Temple's inequality for a hindered plane rotor

(a) A plane rotor has H = −d²/dθ² + V with V = (1/20) cos θ − (1/5) cos 2θ, on 2π-periodic functions and in units of its rotational constant. E₀ is its lowest energy among states odd in θ. Enclose E₀ from the mean and variance of H in simple states, with a proved bound on the next level.
(b) As in (a), with V = (1/2) cos θ − (1/5) cos 2θ.
(c) As in (a), with V = 2 cos θ − (1/5) cos 2θ.

Bounds are rounded outwards (lower ones down, upper ones up), and energy variances are rounded up. Gaps and percentages come from the rounded numbers as printed.

(a) Writing ψ = f(θ) sin θ turns H into −∇² + V on f, where ∇²f = f″ + 2f′ cot θ, with weight sin²θ, and V gains the constant 1. With c = cos θ ∈ [−1, 1] and the constant 1 included, V = −2c²/5 + c/20 + 6/5.

Let E₁ be the next level in this sector. Without V, level n is n(n + 2). Since
  V − 3/4 = −2c²/5 + c/20 + 9/20 = (c + 1)(9/20 − 2c/5) ≥ 0
min–max gives E₁ ≥ 3 + 3/4 = 15/4.

If E₁ ≥ ρ, then (H − E₀)(H − ρ) ≥ 0, so a state of mean energy η < ρ and variance σ² gives Temple's bounds η − σ²/(ρ − η) ≤ E₀ ≤ η. Take ρ = 15/4.

For f = 1, (H − 6/5)f = c/20 − 2c²/5. Averaging over the normalized measure, ⟨cⁿ⁺²⟩/⟨cⁿ⟩ = (n + 1)/(n + 4) and odd moments vanish, so ⟨c²⟩ = 1/4 and ⟨c⁴⟩ = 1/8. Then
  (f, (H − 6/5)f) = ⟨−2c²/5 + c/20⟩ = −1/10
  ‖(H − 6/5)f‖² = ⟨4c⁴/25 − c³/25 + c²/400⟩ = 1/50 + 1/1600 = 33/1600
so η = 6/5 − 1/10 = 11/10 and σ² = 33/1600 − (1/10)² = 17/1600. Thus E₀ ≥ 11/10 − (17/1600)/(15/4 − 11/10) = 4647/4240 > 1.0959.

So 1.0959 ≤ E₀ ≤ 1.1000, a gap of 0.30% of the height above the bottom of the well (1.35). Numerically (uncertified) E₀ ≈ 1.09851. On the same scale the lower bound misses it by 0.19%, and the upper by 0.11%. By Eckart's inequality this state has a squared overlap of at least (ρ − η)/(ρ − E₀) ≥ (53/20)/(15/4 − 1.0959) ≥ 0.9984 with the true one.

(b) With c = cos θ ∈ [−1, 1] and the constant 1 included, V = −2c²/5 + c/2 + 6/5.

Without V, level n is n(n + 2). Since
  V − 3/10 = −2c²/5 + c/2 + 9/10 = (c + 1)(9/10 − 2c/5) ≥ 0
min–max gives E₁ ≥ 3 + 3/10.

Take ρ = 33/10.

For f = 1 − c/6, (H − 1)f = c³/15 − 29c²/60 − c/30 + 1/5. Averaging over the normalized measure, ⟨cⁿ⁺²⟩/⟨cⁿ⟩ = (n + 1)/(n + 4) and odd moments vanish, so ⟨c²⟩ = 1/4, ⟨c⁴⟩ = 1/8 and ⟨c⁶⟩ = 5/64. Then
  ‖f‖² = ⟨c²/36 − c/3 + 1⟩ = 1/144 + 1 = 145/144
  (f, (H − 1)f) = ⟨−c⁴/90 + 53c³/360 − 43c²/90 − c/15 + 1/5⟩ = −1/720 − 43/360 + 1/5 = 19/240
  ‖(H − 1)f‖² = ⟨c⁶/225 − 29c⁵/450 + 11c⁴/48 + 53c³/900 − 173c²/900 − c/75 + 1/25⟩ = 1/2880 + 11/384 − 173/3600 + 1/25 = 67/3200
so η = 1 + (19/240)/(145/144) = 782/725 and σ² = (67/3200)/(145/144) − (57/725)² < 0.0147. Thus E₀ ≥ 782/725 − 0.0147/(33/10 − 782/725) > 1.0720.

So 1.0720 ≤ E₀ ≤ 1.0787, a gap of 0.38% of the height above the bottom of the well (1.78). Numerically (uncertified) E₀ ≈ 1.07674. On the same scale the lower bound misses it by 0.27%, and the upper by 0.11%. By Eckart's inequality this state has a squared overlap of at least (ρ − η)/(ρ − E₀) ≥ (3221/1450)/(33/10 − 1.072) ≥ 0.997 with the true one.

(c) With c = cos θ ∈ [−1, 1] and the constant 1 included, V = −2c²/5 + 2c + 6/5.

Without V, level n is n(n + 2). Since
  V + 6/5 = −2c²/5 + 2c + 12/5 = (c + 1)(12/5 − 2c/5) ≥ 0
min–max gives E₁ ≥ 3 − 6/5 = 9/5.

Take ρ = 9/5.

For f = 1 − c/2, (H − 1)f = c³/5 − 7c²/5 + 2c/5 + 1/5. Averaging over the normalized measure, ⟨cⁿ⁺²⟩/⟨cⁿ⟩ = (n + 1)/(n + 4) and odd moments vanish, so ⟨c²⟩ = 1/4, ⟨c⁴⟩ = 1/8 and ⟨c⁶⟩ = 5/64. Then
  ‖f‖² = ⟨c²/4 − c + 1⟩ = 1/16 + 1 = 17/16
  (f, (H − 1)f) = ⟨−c⁴/10 + 9c³/10 − 8c²/5 + 3c/10 + 1/5⟩ = −1/80 − 2/5 + 1/5 = −17/80
  ‖(H − 1)f‖² = ⟨c⁶/25 − 14c⁵/25 + 53c⁴/25 − 26c³/25 − 2c²/5 + 4c/25 + 1/25⟩ = 1/320 + 53/200 − 1/10 + 1/25 = 333/1600
so η = 1 + (−17/80)/(17/16) = 4/5 and σ² = (333/1600)/(17/16) − (1/5)² = 53/340. Thus E₀ ≥ 4/5 − (53/340)/(9/5 − 4/5) = 219/340 > 0.6441.

For f = 1 − 7c/10 + c²/5, (H − 1)f = −2c⁴/25 + 17c³/25 − 4c²/25 − 6c/25 − 1/5. With ⟨c⁸⟩ = 7/128 as well,
  ‖f‖² = ⟨c⁴/25 − 7c³/25 + 89c²/100 − 7c/5 + 1⟩ = 1/200 + 89/400 + 1 = 491/400
  (f, (H − 1)f) = ⟨−2c⁶/125 + 24c⁵/125 − 147c⁴/250 + 93c³/125 − 4c²/125 − c/10 − 1/5⟩ = −1/800 − 147/2000 − 1/125 − 1/5 = −1131/4000
  ‖(H − 1)f‖² = ⟨4c⁸/625 − 68c⁷/625 + 61c⁶/125 − 112c⁵/625 − 168c⁴/625 − 122c³/625 + 76c²/625 + 12c/125 + 1/25⟩ = 7/20000 + 61/1600 − 21/625 + 19/625 + 1/25 = 3011/40000
so η = 1 + (−1131/4000)/(491/400) = 3779/4910 and σ² = (3011/40000)/(491/400) − (1131/4910)² < 0.00827. Thus E₀ ≥ 3779/4910 − 0.00827/(9/5 − 3779/4910) > 0.7616.

So 0.7616 ≤ E₀ ≤ 0.7697, a gap of 0.27% of the height above the bottom of the well (2.97). Numerically (uncertified) E₀ ≈ 0.76887. On the same scale the lower bounds 0.6441 and 0.7616 miss it by 4.2% and 0.24%, and the upper bounds 0.8000 and 0.7697 by 1.0% and 0.028%. By Eckart's inequality the last state has a squared overlap of at least (ρ − η)/(ρ − E₀) ≥ (5059/4910)/(9/5 − 0.7616) ≥ 0.9922 with the true one.